Cutting planes from counting electrons and coupling spins: 10 electrons in 8 orbitals of FeNO⁺

FeNO⁺. It lies along z. Bond lengths in Å: N–O 1.17. We keep 10 electrons in 8 localized ROHF/def2-SVP orbitals of the triplet, and freeze the other 30. Filled in the mean field: 1 = sp(N), 2 = dπ(Fe), 3 = dx²−y²(Fe), 4 = dπ′(Fe). Half filled: 5 = π*(N–O), 6 = d(Fe). Empty: 7 = s(Fe), 8 = d′(Fe).

H = Σ h_pq E_pq + ½ Σ (pq|rs)(E_pq E_rs − δ_qr E_ps), where E_pq = a_p†a_q + b_p†b_q, and a and b annihilate up and down electrons. Our bounds are for this finite model, defined by these rounded integrals, with h_pq = h_qp, (pq|rs) = (qp|rs) = (rs|pq) and all others zero. Repulsion integrals under 6 were replaced by their mean field. All energies are in millihartree.
h11 = −5213, h22 = −6334, h33 = −6382, h44 = −6167, h55 = −3755, h66 = −6376, h77 = −3473, h88 = −6243, h16 = −167, h17 = 198, h18 = −312, h25 = 580, h67 = −273, h68 = −67, h78 = 761
(11|11) = 776, (11|22) = 414, (11|33) = 376, (11|44) = 424, (11|55) = 534, (11|66) = 380, (11|77) = 282, (11|88) = 411, (22|22) = 812, (22|33) = 776, (22|44) = 720, (22|55) = 324, (22|66) = 764, (22|77) = 367, (22|88) = 785, (33|33) = 869, (33|44) = 741, (33|55) = 297, (33|66) = 825, (33|77) = 375, (33|88) = 779, (44|44) = 745, (44|55) = 324, (44|66) = 754, (44|77) = 356, (44|88) = 731, (55|55) = 541, (55|66) = 297, (55|77) = 232, (55|88) = 315, (66|66) = 867, (66|77) = 372, (66|88) = 771, (77|77) = 281, (77|88) = 368, (88|88) = 830
(12|12) = 14, (14|14) = 20, (15|15) = 70, (17|17) = 16, (18|18) = 30, (23|23) = 31, (24|24) = 28, (25|25) = 50, (26|26) = 34, (27|27) = 7, (28|28) = 17, (34|34) = 29, (36|36) = 22, (37|37) = 9, (38|38) = 33, (46|46) = 24, (47|47) = 7, (48|48) = 26, (67|67) = 13, (68|68) = 35, (78|78) = 30
(11|17) = −79, (11|18) = −68, (11|25) = 46, (11|67) = 7, (11|68) = 12, (11|78) = −14, (22|16) = 26, (22|17) = −13, (22|18) = 62, (22|25) = −128, (22|67) = 44, (22|78) = −107, (33|16) = 24, (33|17) = −6, (33|18) = 64, (33|25) = −127, (33|67) = 48, (33|78) = −108, (44|16) = 23, (44|17) = −15, (44|18) = 55, (44|25) = −103, (44|67) = 34, (44|68) = 25, (44|78) = −92, (55|17) = −45, (55|18) = −48, (55|25) = 53, (55|67) = 6, (55|78) = −11, (66|16) = 27, (66|17) = −7, (66|18) = 64, (66|25) = −124, (66|67) = 46, (66|68) = 11, (66|78) = −103, (77|16) = 6, (77|18) = 13, (77|25) = −32, (77|67) = 11, (77|78) = −27, (88|16) = 27, (88|17) = −17, (88|18) = 68, (88|25) = −125, (88|67) = 43, (88|68) = 12, (88|78) = −113
(12|15) = 26, (12|26) = 6, (12|34) = −6, (12|58) = −6, (14|23) = −6, (14|48) = 6, (15|58) = −14, (16|18) = 6, (16|25) = −8, (17|18) = 14, (17|25) = −8, (18|25) = −30, (18|78) = −17, (23|35) = −8, (23|46) = 10, (23|48) = −12, (24|36) = 7, (24|38) = 14, (24|45) = −6, (25|67) = −10, (25|78) = 26, (26|34) = −15, (26|56) = −9, (36|38) = 8, (37|38) = −8, (46|48) = −8, (67|68) = −6, (67|78) = −9

How far can a lower bound on the energy E of the lowest triplet be raised by linear inequalities that can be derived by hand, with no new matrix conditions? The variational 2-RDM (two-electron reduced density matrix) lower bound, or bootstrap, is a semidefinite program. Its unknowns are the one- and two-body moments (expectation values), and it minimizes ⟨H⟩ under conditions that the true state meets. The moments that it finds, the minimizer, need not be those of any state. They can be taken real, and averaged over spin rotations and the changes of orbitals' signs that leave H unchanged. For an open shell, averaging over rotations makes the program smaller but the bound weaker. We start with the sum rules ⟨N⟩ = 10, ⟨E_pq N⟩ = 10⟨E_pq⟩ and ⟨S²⟩ = 2, and with ⟨O†O⟩ ≥ 0 for every O that removes two electrons (the P condition), adds two (Q) or moves one (G). At each step we try several further conditions, and keep the cheapest that gains at least two thirds as much as the best.

For orbital 1, say, n1 = E11, m1 = 2 − n1, q1 = n1 − 1, S1 is its spin, and z1, s1 and d1 project on zero, single and double occupation. A configuration lists the number of electrons in each orbital. The upper bound comes from a truncated configuration-interaction (CI) trial state, here multireference CISD (up to two electrons moved from 21121201 or 21121102), at −33150.459. Its main configurations, with their weights rounded down, are 21121201 33.1%, 21121102 19.2%, 21121111 14.8%, 21121210 9.6%, 22120201 8.3%, 22120102 4.4%. We build several such states with the help of full CI, which is affordable here, and pick one with a small error. Full CI also guides the search, by showing how much is left to gain. Numbers are computed in floating point unless they are called proved. Proved bounds are rounded outwards. Unproved energies and gains can be off by 1 in their last digit, as we round them so that they add up. Working uses the printed numbers, an expectation value given without working uses the unrounded moments, and a 0 may be a small number rounded.

Step 1. P, Q and G give −33184.075, which leaves a gap of 33.616. We show a few of the moments, rounded, in units of 10⁻³. We mostly pick ones that differ a lot from the trial state's, or that a test below depends on.
moment | meaning | trial state | minimizer
m2 | holes in dπ(Fe) | 798 | 616
q3 | excess electrons in dx²−y²(Fe) | 3 | 273
s3 | dx²−y²(Fe) singly occupied | 997 | 710
s6 | d(Fe) singly occupied | 447 | 723
q5n7 | excess electrons in π*(N–O) times electrons in s(Fe) | −73 | −156
E52E87 | electrons from dπ(Fe) to π*(N–O) and from s(Fe) to d′(Fe) | −271 | −526
E62E34 | electrons from dπ(Fe) to d(Fe) and from dπ′(Fe) to dx²−y²(Fe) | 3 | 113
Against the trial state, the minimizer changes the terms of H that move no electrons by −23.52. Among the others, it saves most on moving two electrons from dπ(Fe) and s(Fe) to π*(N–O) and d′(Fe) (−13.27), then two electrons from dπ(Fe) and dπ′(Fe) to dx²−y²(Fe) and d(Fe) (−5.48), then two electrons from dx²−y²(Fe) and dπ′(Fe) to dπ(Fe) and d′(Fe) (−4.66).

To find the numbered tests, we scan thousands of simple inequalities at the minimizer, and pick a few that it breaks, favouring short ones with a large estimated gain. For contrast, we sometimes add one that it meets.

(1) X = q3 + q6, the electrons in dx²−y²(Fe) and d(Fe) less 2, takes integer values, so X² ≥ X.
⟨X⟩ = ⟨q3 + q6⟩ = 273 + 265 = 538
⟨X²⟩ = ⟨2 − s3 − s6 + 2 q3q6⟩ = 2000 − 710 − 723 + 2(−84) = 399
⟨½X(X − 1)⟩ = ½(399) − ½(538) = −69.5, which is impossible. The trial state gives 0.4.

(2) An odd number of electrons in dπ(Fe), π*(N–O) and s(Fe) leaves a net spin. With Y = m2 − q5 − n7 and T = S2 + S5 + S7, Y + 2Tz is odd, so its square is at least 1, and averaging over rotations gives 3Y² + 4T² ≥ 3.
⟨Y²⟩ = ⟨1 + m2 + n7 + 2 z2 − s5 + 2 d7 − 2 m2q5 − 2 m2n7 + 2 q5n7⟩ = 1000 + 616 + 507 + 2(6) − 773 + 2(32) − 2(54) − 2(297) + 2(−156) = 412
⟨T²⟩ = ⟨¾ s2 + ¾ s5 + ¾ s7 + 2 S2·S5 + 2 S2·S7 + 2 S5·S7⟩ = ¾(604) + ¾(773) + ¾(443) + 2(−420) + 2(9) + 2(−81) = 381
⟨3Y² + 4T² − 3⟩ = 3(412) + 4(381) − 3000 = −240, which is impossible. The trial state gives 1234. Mixing in 240/1474 ≈ 16% of the trial state would repair it, so alone it can close at most that much of the gap.

A condition's cost is its number of Lagrange multipliers: one for an equation or inequality, and r(r + 1)/2 for each spin block with r rows, which makes 6304 for P, Q and G. Its gain is the rise in the bound when we add it and solve again.
condition | cost | gain
(1) alone | 1 | 1.452
(2) alone | 1 | 0.062
(1) for every choice of orbitals | 28 | 1.656
(2) for every choice of orbitals | 56 | 0.083
We keep (1) alone, and the gap falls to 32.164.

Step 2.
moment | meaning | trial state | minimizer
q3 | excess electrons in dx²−y²(Fe) | 3 | 267
s3 | dx²−y²(Fe) singly occupied | 997 | 717
m4q6 | holes in dπ′(Fe) times excess electrons in d(Fe) | 1 | 171
q3m4 | excess electrons in dx²−y²(Fe) times holes in dπ′(Fe) | 3 | 174
E52E87 | electrons from dπ(Fe) to π*(N–O) and from s(Fe) to d′(Fe) | −271 | −535

(3) X = q3 + q6 − m4, the electrons in dx²−y²(Fe), dπ′(Fe) and d(Fe) less 4, takes integer values, so X² ≥ X.
⟨X⟩ = ⟨q3 + q6 − m4⟩ = 267 + 282 − 260 = 289
⟨X²⟩ = ⟨2 + m4 − s3 + 2 z4 − s6 − 2 q3m4 + 2 q3q6 − 2 m4q6⟩ = 2000 + 260 − 717 + 2(7) − 704 − 2(174) + 2(−15) − 2(171) = 133
⟨½X(X − 1)⟩ = ½(133) − ½(289) = −78, which is impossible. The trial state gives 1.1.

condition | cost | gain
(3) alone | 1 | 1.852
(2) alone | 1 | 0.042
(3) for every choice of orbitals | 56 | 2.109
(2) for every choice of orbitals | 56 | 0.083
We keep (3) alone, and the gap falls to 30.312.

Step 3.
moment | meaning | trial state | minimizer
m4 | holes in dπ′(Fe) | 4 | 242
s3 | dx²−y²(Fe) singly occupied | 997 | 771
m2q5 | holes in dπ(Fe) times excess electrons in π*(N–O) | 7 | 64
S2·S4 | spin correlation of dπ(Fe) and dπ′(Fe) | 0 | 38
E78 | an electron from d′(Fe) to s(Fe) | −607 | −682

(4) X = m2 − q5, or 3 less the electrons in dπ(Fe) and π*(N–O), takes integer values, so X² ≥ X.
⟨X⟩ = ⟨m2 − q5⟩ = 636 − (−179) = 815
⟨X²⟩ = ⟨1 + m2 + 2 z2 − s5 − 2 m2q5⟩ = 1000 + 636 + 2(7) − 772 − 2(64) = 750
⟨½X(X − 1)⟩ = ½(750) − ½(815) = −32.5, which is impossible. The trial state gives 0.6.

(5) While dπ′(Fe) holds one electron, the other orbitals have spin ½ or 3/2, to make 1 in all. Then S4·S = ½(S² + S4² − (S − S4)²) is 1 or −½. So S4·S ≤ s4.
⟨S4·S⟩ = ⟨¾ s4 + S1·S4 + S2·S4 + S3·S4 + S4·S5 + S4·S6 + S4·S7 + S4·S8⟩ = ¾(228) + 0 + 38 + 25 + 1 + 28 + (−3) + 24 = 284
⟨s4 − S4·S⟩ = 228 − 284 = −56, which is impossible. The trial state gives 0.5.

condition | cost | gain
(4) alone | 1 | 0.447
(5) alone | 1 | 0.230
(2) alone | 1 | 0.000
(5) for every choice of orbitals | 8 | 0.230
(4) for every choice of orbitals | 28 | 0.447
(2) for every choice of orbitals | 56 | 0.051
We keep (4) alone, and the gap falls to 29.865.

Step 4.
moment | meaning | trial state | minimizer
m2 | holes in dπ(Fe) | 798 | 652
m4 | holes in dπ′(Fe) | 4 | 241
s3 | dx²−y²(Fe) singly occupied | 997 | 766
z2 | dπ(Fe) empty | 4 | 16
E78 | an electron from d′(Fe) to s(Fe) | −607 | −685
Against the trial state, the minimizer changes the terms of H that move no electrons by +6.84. Among the others, it saves most on moving an electron from d′(Fe) to s(Fe) (−18.35), then two electrons from dπ(Fe) and s(Fe) to π*(N–O) and d′(Fe) (−14.99), then two electrons from dπ(Fe) and dπ′(Fe) to dx²−y²(Fe) and d(Fe) (−6.52).

(6) W = S2·S5 − S2·S3 vanishes unless dπ(Fe) has an unpaired electron. If only orbital 5 has one too, W ≥ −¾, and if only 3 has, W ≥ −¼. If both have, W is 0 in the quartet and ±½√3 in the doublets. So, rounding down, W ≥ −⅞ s2.
⟨⅞ s2 + S2·S5 − S2·S3⟩ = ⅞(620) + (−451) − 121 = −29.5, which is impossible. The trial state gives 74. So alone it can close at most 29.5/103.5 ≈ 29% of the gap.

(7) Let T = S1 + S2 + S5, the spin of sp(N), dπ(Fe) and π*(N–O), and X = s5 − s1 − s2. If just 5 is singly occupied, X = 1 and a spin is left over, so T² ≥ ¾. Otherwise X ≤ 0. So T² ≥ ¾X.
⟨T² − ¾X⟩ = ⟨(3/2) s1 + (3/2) s2 + 2 S1·S2 + 2 S1·S5 + 2 S2·S5⟩ = (3/2)(6) + (3/2)(620) + 2(−2) + 2(1) + 2(−451) = 35, so it holds. The trial state gives 328.

condition | cost | gain
(6) alone | 1 | 0.122
(5) alone | 1 | 0.321
(5) for every choice of orbitals | 8 | 0.321
(7) for every choice of orbitals | 168 | 0.000
(6) for every choice of orbitals | 336 | 0.132
We keep (5) alone, and the gap falls to 29.544.

In one more step we solve with 4 conditions, but the one that we would keep narrows the gap by under 1%. We stop without it.

Erdahl's T1 condition is ⟨O†O + OO†⟩ ≥ 0 for any sum O of products of three annihilators. The three-body terms cancel. T2 is like T1, but for products of a creator followed by two annihilators. T2′ extends T2 by letting each of its two squares add its own single annihilators, on any of the same orbitals, to O.
These four additions cost 4, and close 12% of the gap. Leaving out each addition in turn would lose 1.332, 2.192, 0.538 and 0.321. For comparison, P, Q and G would leave 27.315 with all of T1 at a cost of 15792, or 10.623 with all of T2′ at a cost of 164856. On top of all of T2′, our inequalities would still gain 1.733, so it doesn't imply them all.

For the member of the multiplet with Sz = S, which S₊ annihilates, instead of the average over rotations, P, Q and G alone would cost 18200 and leave an energy gap of 20.648.

For the conditions that we kept, the Lagrange multipliers write H as a constant plus terms with nonnegative expectation values (a sum-of-squares certificate, too long to print). Rounding them and the trial state, checking in exact arithmetic and rounding the result outwards proves −33180.004 ≤ E ≤ −33150.459.
Evaluating the certificate in the trial state shows where the remaining gap is, rounded so as to add up: 1.017 in P, 6.260 in Q, 22.203 in G, 0.012 in (1), 0.035 in (3), 0.013 in (4) and 0.004 in (5). Full CI gives −33155.880, so 5.421 of the gap is the trial state's own error.